Particular solutions in a convex quadrilateral

The vertices are A(0, 0), B(2, 0), C(2, 2) and D(0, 1), anticlockwise. Enclose the lowest eigenvalues of the continuum −∇² with hard walls.

Bounds are rounded outwards (lower ones down, upper ones up), and the relative error ε is rounded up.

In polar coordinates about a corner, with θ = 0 on the next side and continuous across the polygon, write [ν] = J_ν(2.68r) sin νθ. If ν is a multiple of 180°/angle, this vanishes on both adjacent sides. The sum u of the terms below solves −∇²u = 2.68²u exactly, and is fitted to be small on the walls. Every fit starts from an accurate finite-element estimate of the level.

corner | angle | terms | r, θ at (1.2, 0.8) | value there
A | 90° | −3.28[2] − 1.33[4] + 2[6] | 1.442, 33.7° | −1.4754
B | 90° | −2.95[2] + 0.46[4] − 4.78[6] | 1.131, 45.0° | −1.3773
C | 63.43° | 6.81[2.838] + 4.63[5.675] | 1.442, 29.7° | 3.0275
D | 116.57° | 1.58[1.544] − 0.9[3.088] − 1.32[4.633] | 1.217, 80.5° | 0.8183

side | u at its midpoint, corner by corner | proved bound on its size along the side
AB | −0.2682 + 0.2691 = 0.0009 | 0.014
BC | 0.3482 − 0.3665 = −0.0183 | 0.020
CD | −0.0451 + 0.0435 = −0.0016 | 0.0060
DA | −0.8803 + 0.8853 = 0.0050 | 0.0069

On the disc of radius 0.7 about (1.2, 0.8), the angular mean of u is 0.993 J₀(2.68r), whose square integrates to 0.993²π×0.7²(J₀² + J₁²), with J₀ = 0.296 and J₁ = 0.582 at the rim. So ‖u‖ ≥ 0.804. Then ε = (wall maximum)√area/‖u‖ ≤ 0.020√3/0.804 ≤ 0.044, and Moler–Payne puts a level between 2.68²/(1 ± ε), in [6.87, 7.52]. It is λ₁, since finite elements prove λ₂ ≥ 14.5. Longer sums, with the wavenumber refitted, give:

terms | relative error ε | lower | upper | time
16 | 0.0024 | 7.157 | 7.193 | 90 ms
24 | 5.2×10⁻⁵ | 7.17473 | 7.17549 | 80 ms
32 | 1.5×10⁻⁶ | 7.175096 | 7.175119 | 0.1 s
40 | 5.2×10⁻⁸ | 7.17510738 | 7.17510814 | 0.1 s

With one corner left out and all 32 terms placed at the others, ε is 0.0045 without D (ν = 1.544), 4.3×10⁻⁵ without A (ν = 2), 2.2×10⁻⁵ without B (ν = 2) and 2.1×10⁻⁵ without C (ν = 2.838).

Higher levels are enclosed in the same way, and numbered by finite-element bounds on their neighbours.

level | the one before ≤ | the next ≥ | ε, 40 terms | enclosure
2 | 7.18 | 19.7 | 2.3×10⁻⁵ | 14.64019 to 14.64087
3 | 14.7 | 25.6 | 1.7×10⁻⁶ | 19.949709 to 19.949777
4 | 20.0 | 30.2 | 2.7×10⁻⁶ | 26.00213 to 26.00228